The order of levels in a Coulomb potential with a 1/r³ core in two dimensions

(a) A particle in two dimensions has H = −∇² + V with V = 1/(2r³) − 20/r (ħ²/2m = 1). Let E(n, ℓ) be the level with n radial nodes and angular momentum ℓ ≥ 0. Place E(1, 0) among the nodeless levels E(0, ℓ).
(b) As in (a), with V = 1/(2r³) − 60/r.

Bounds are rounded outwards (lower ones down, upper ones up). Percentages come from the rounded numbers as printed.

(a) Sector ℓ = 0. Here ∇²ψ = ψ″ + ψ′/r, with weight r. The Kratzer potential V₀ = 9/(4r²) − 68/(3r) has levels eₙ = −1156/(9(n + 2)²). Since
  r³(V − V₀) = 8r²/3 − 9r/4 + 1/2 = (8/3)(r − 27/64)² + 13/512 ≥ 0
min–max gives E(1, 0) ≥ −1156/81.

Take φ = r^(5/2) e^(−9r/2) and the orthogonal χ = (r − 7/9)φ. Matrix elements are taken as (g, Hh) = ∫(g′h′ + Vgh). Averaging over the normalized φ², ⟨rⁿ⁺¹⟩/⟨rⁿ⟩ = (n + 7)/9, so ⟨1/r³⟩ = 243/40, ⟨1/r²⟩ = 27/10, ⟨1/r⟩ = 3/2, ⟨r⟩ = 7/9 and ⟨r²⟩ = 56/81. Then
  (φ, Hφ) = ⟨81/4 − 85/(2r) + 25/(4r²) + 1/(2r³)⟩ = 81/4 − 255/4 + 135/8 + 243/80 = −1887/80
  (φ, Hχ) = ⟨81r/4 − 251/4 + 1505/(36r) − 157/(36r²) − 7/(18r³)⟩ = 63/4 − 251/4 + 1505/24 − 471/40 − 189/80 = 377/240
  (χ, Hχ) = ⟨81r²/4 − 83r + 1757/18 − 6289/(162r) + 973/(324r²) + 49/(162r³)⟩ = 14 − 581/9 + 1757/18 − 6289/108 + 973/120 + 147/80 = −2657/2160
  ‖χ‖² = ⟨r² − 14r/9 + 49/81⟩ = 56/81 − 98/81 + 49/81 = 7/81
The Ritz values solve (E + 1887/80)(E + 7971/560) = 1279161/44800, so E(0, 0) ≤ −1059/56 − √((2619/560)² + 1279161/44800) < −26.01 and E(1, 0) ≤ −1059/56 + √((2619/560)² + 1279161/44800) < −11.80.

Sector ℓ = 1, where ψ = rf(r) times a harmonic and the weight is r³. Take f = φ = r^(3/2) e^(−11r/2), so that f′/φ = 3/(2r) − 11/2. Averaging over the normalized φ², ⟨rⁿ⁺¹⟩/⟨rⁿ⟩ = (n + 7)/11, so ⟨1/r³⟩ = 1331/120, ⟨1/r²⟩ = 121/30 and ⟨1/r⟩ = 11/6. Then
  kinetic = ⟨121/4 − 33/(2r) + 9/(4r²)⟩ = 121/4 − 121/4 + 363/40 = 363/40
  potential = ⟨−20/r + 1/(2r³)⟩ = −110/3 + 1331/240 = −7469/240
and E(0, 1) ≤ 363/40 − 7469/240 = −5291/240 < −22.04.

Sector ℓ = 3, where ψ = r³f(r) times a harmonic and the weight is r⁷. Here H ≥ inf U with U = V + div W − W² and div W = W′ + 7W/r. For W = 8/3,
  div W = 56/(3r) and W² = 64/9
  U = −64/9 − 4/(3r) + 1/(2r³)
  r³(U + 8) = 8r³/9 − 4r²/3 + 1/2 = (r − 1)²(8r/9 + 4/9) + 1/18 ≥ 0
so E(0, 3) ≥ −8.

So E(0, 1) < E(1, 0) < E(0, 3), with −14.28 ≤ E(1, 0) ≤ −11.80, a width of 16% of its numerical height above E(0, 0). These bounds don't place E(0, 2). Numerically (uncertified), E(1, 0) ≈ −11.979, E(0, 0) ≈ −27.273, E(0, 1) ≈ −22.137, E(0, 2) ≈ −13.417 and E(0, 3) ≈ −7.774.

(b) Sector ℓ = 0. Here ∇²ψ = ψ″ + ψ′/r, with weight r. The Kratzer potential V₀ = 4/r² − 68/r has levels eₙ = −4624/(2n + 5)². Since
  r³(V − V₀) = 8r² − 4r + 1/2 = 8(r − 1/4)² ≥ 0
min–max gives E(1, 0) ≥ −4624/49.

Take φ = r³ e^(−11r) and the orthogonal χ = (r − 4/11)φ. Averaging over the normalized φ², ⟨rⁿ⁺¹⟩/⟨rⁿ⟩ = (n + 8)/22, so ⟨1/r³⟩ = 5324/105, ⟨1/r²⟩ = 242/21, ⟨1/r⟩ = 22/7, ⟨r⟩ = 4/11 and ⟨r²⟩ = 18/121. Then
  (φ, Hφ) = ⟨121 − 126/r + 9/r² + 1/(2r³)⟩ = 121 − 396 + 726/7 + 2662/105 = −2189/15
  (φ, Hχ) = ⟨121r − 181 + 636/(11r) − 61/(22r²) − 2/(11r³)⟩ = 44 − 181 + 1272/7 − 671/21 − 968/105 = 124/35
  (χ, Hχ) = ⟨121r² − 236r + 1448/11 − 6023/(242r) + 100/(121r²) + 8/(121r³)⟩ = 18 − 944/11 + 1448/11 − 6023/77 + 200/21 + 352/105 = −1763/1155
  ‖χ‖² = ⟨r² − 8r/11 + 16/121⟩ = 18/121 − 32/121 + 16/121 = 2/121
The Ritz values solve (E + 2189/15)(E + 19393/210) = 930248/1225, so E(0, 0) ≤ −50039/420 − √((3751/140)² + 930248/1225) < −157.57 and E(1, 0) ≤ −50039/420 + √((3751/140)² + 930248/1225) < −80.70.

Sector ℓ = 2, where ψ = r²f(r) times a harmonic and the weight is r⁵. Take f = φ = r e^(−10r), so that f′/φ = 1/r − 10. Averaging over the normalized φ², ⟨rⁿ⁺¹⟩/⟨rⁿ⟩ = (n + 8)/20, so ⟨1/r³⟩ = 800/21, ⟨1/r²⟩ = 200/21 and ⟨1/r⟩ = 20/7. Then
  kinetic = ⟨100 − 20/r + 1/r²⟩ = 100 − 400/7 + 200/21 = 1100/21
  potential = ⟨−60/r + 1/(2r³)⟩ = −1200/7 + 400/21 = −3200/21
and E(0, 2) ≤ 1100/21 − 3200/21 = −100.

Sector ℓ = 3, where ψ = r³f(r) times a harmonic and the weight is r⁷. Here H ≥ inf U with U = V + div W − W² and div W = W′ + 7W/r. For W = 8,
  div W = 56/r and W² = 64
  U = −64 − 4/r + 1/(2r³)
  r³(U + 616/9) = 40r³/9 − 4r² + 1/2 = (r − 3/5)²(40r/9 + 4/3) + 1/50 ≥ 0
so E(0, 3) ≥ −616/9 > −68.45.

So E(0, 2) < E(1, 0) < E(0, 3), with −94.37 ≤ E(1, 0) ≤ −80.70, a width of 17% of its numerical height above E(0, 0). Numerically (uncertified), E(1, 0) ≈ −81.129, E(0, 0) ≈ −161.175, E(0, 2) ≈ −100.422 and E(0, 3) ≈ −64.834.